Bose–Hubbard model on the chain of linked squares at filling 1

Each site of the infinite chain of linked squares (rings ABAB, each joined to the next by a link between A sites) holds any number of bosons, n = b†b. An A site (1/2 of all) has 2 ring bonds and 1 link bond, and a B site has 2 ring bonds.
H = −Σ_ring K_ij − 0.1 Σ_link K_ij + Σ u_i, with K_ij = b_i†b_j + h.c. and u = ¾n(n − 1).
Bound e, the lowest energy per site at mean density ⟨n⟩ = 1.

Bounds and percentage ranges are rounded outwards (lower ends down, upper ends up). Gaps and other percentages come from the printed numbers.

Anderson's bound writes H as a sum of overlapping cluster Hamiltonians h, each at least its lowest level. A chemical potential handles the density: replacing u by v = u + n shifts e by 1. Each h conserves N = Σ n, so small N can be diagonalized (levels at or near the minimum are rounded down, to certified floors). For the tail of large N, h is bounded by a sum of one-site floors, since ±K_ij ≤ n_i + n_j.
A ring bond, from A to B, has h = −K₁₂ + (10/21)v₁ + ½v₂. On |0, 2⟩, |1, 1⟩, |2, 0⟩ it is [7/4, −√2, 0; −√2, 41/42, −√2; 0, −√2, 5/3]. For N = 0…3 the lowest levels are 0, −0.512, −0.69127, −0.5217. For whole n the floor is (5/14)n² − (37/42)n ≥ 0.3n − 14/15 on A and 0.375n² − 0.875n ≥ 0.3n − 0.85 on B, so h ≥ 0.3N − 107/60, which is at least −0.58334 from N = 4 on.
A link bond has h = −0.1K₁₂ + (1/21)(v₁ + v₂). On |1, 1⟩, |2, 0⟩ (symmetrized) it is [2/21, −0.2; −0.2, 1/6]. For N = 0…3 the lowest levels are 0, −0.0524, −0.07222, −0.058. For whole n the floor is (1/28)n² − (37/420)n ≥ 0.02n − 11/150 on each end, so h ≥ 0.02N − 11/75, which is at least −0.06667 from N = 4 on.
So e ≥ −1 − 0.69127 + 1/4 × (−0.07222) ≥ −1.7094.

For the star of bonds around an A site, let h be 0.99u + 0.9n at the centre, plus the mean of u + 0.93n − 2K over its 2 ring neighbours, plus 0.01u + 0.03n − 0.05K for its link neighbour. For N = 0…6 the lowest levels are 0, −0.7497, −1.1829, −1.33045, −1.328, −1.3075, −1.2704, and none is below −1.2176 from there to N = 15. For whole n the floor is 0.7425n² − 1.8925n ≥ 0.162n − 1.312 on the centre, 0.375n² − 0.91n ≥ 0.162n − 0.697 on each of 2 tips and 0.0075n² − 0.0275n ≥ 0.162n − 1.196 on one tip, so h ≥ 0.162N − 3.902, which is at least −1.31 from N = 16 on. The stars add up to H with u replaced by u + 0.93n, so e ≥ −0.93 + 1/2 × (−1.33045) ≥ −1.5953.

Trial states bound e from above. The best Gutzwiller product of one-site states that was found has probabilities P(0), P(1), … ≈ 0.278, 0.473, 0.209, 0.037, 0.003, <0.001, … with |⟨b⟩| = 0.98 on A, and 0.289, 0.475, 0.200, 0.033, 0.003, <0.001, … with |⟨b⟩| = 0.97 on B. From its unrounded amplitudes, on-site energy 0.4919 and hopping −1.9483 give e ≤ −1.4564. Products of clusters of 2 sites, holding 1/2 of the ring bonds, give −1.4751. Matrix-product states of bond dimension 2, 4, 8 and 12 give −1.5202, −1.5401, −1.5465 and −1.5469.

In the table, a cluster's bonds first have equal weights within a class, each with its share of its ends. Then each u, n and bond gets its own weight. The chemical potential is optimized for every entry. Sectors up to the listed N (lower for a row's smaller clusters) are certified one by one, on symmetric states, which hold the lowest level by Perron–Frobenius. A double star is a bond and every bond that touches it. 'With all neighbours' adds every adjacent site, and all bonds among them. A ball of radius 2 has the sites within two steps of one, and their bonds. An asterisk means that the tail's floor is reached, so a higher N could do better. Gaps from the reweighted bounds to −1.5469 are relative to T = 1.96, the size of the hopping energy in the matrix-product state.
clusters | sites | N ≤ | states in the largest sector | e ≥ (equal) | e ≥ (reweighted) | gap | seconds
bonds | 2, 2 | 24 | 25 | −1.7093 | −1.7093 | 8.3% | 0.3
stars | 4, 3 | 17 | 615 | −1.6034 | −1.5937* | 2.4% | 2
4-rings + link bonds | 4, 2 | 8 | 55 | −1.5825 | −1.5813 | 1.8% | 0.1
double stars | 5, 6 | 25 | 21112 | −1.5815 | −1.5628* | 0.81% | 32
bonds with all neighbours | 5, 6 | 25 | 21112 | −1.5754 | −1.5600* | 0.67% | 16
4-rings with all neighbours | 6 | 25 | 39039 | −1.5575 | −1.5568* | 0.51% | 37
balls of radius 2 | 7, 6 | 21 | 93093 | −1.5652 | −1.5572* | 0.53% | 120

For the 4-rings with all neighbours, leaving the weights of n or of u unoptimized gives −1.5568 or −1.5572. With all weights free, also making equivalent sites agree on every P(n) up to n = 4 gives −1.5564. Thus −1.5564 ≤ e ≤ −1.5469, and the Gutzwiller bound is too high by 4.6% to 5.2% of T.

With the hopping scaled by s, using reweighted 4-rings + link bonds:
s | e ≥ | Gutzwiller e ≤ | its largest |⟨b⟩|
1/4 | −0.1898 | −0.1087 | 0.81
1/2 | −0.6149 | −0.5135 | 0.94
3/4 | −1.0904 | −0.9751 | 0.97
5/4 | −2.0794 | −1.9473 | 0.99
3/2 | −2.5815 | −2.4439 | 0.99
2 | −3.5926 | −3.4468 | 1.00
As e is concave in s, the true hopping energy at s = 1 is at least (−3.5926 + 1.5469)/1 = −2.0457 and at most (−1.5469 + 0.6149)/0.5 = −1.864.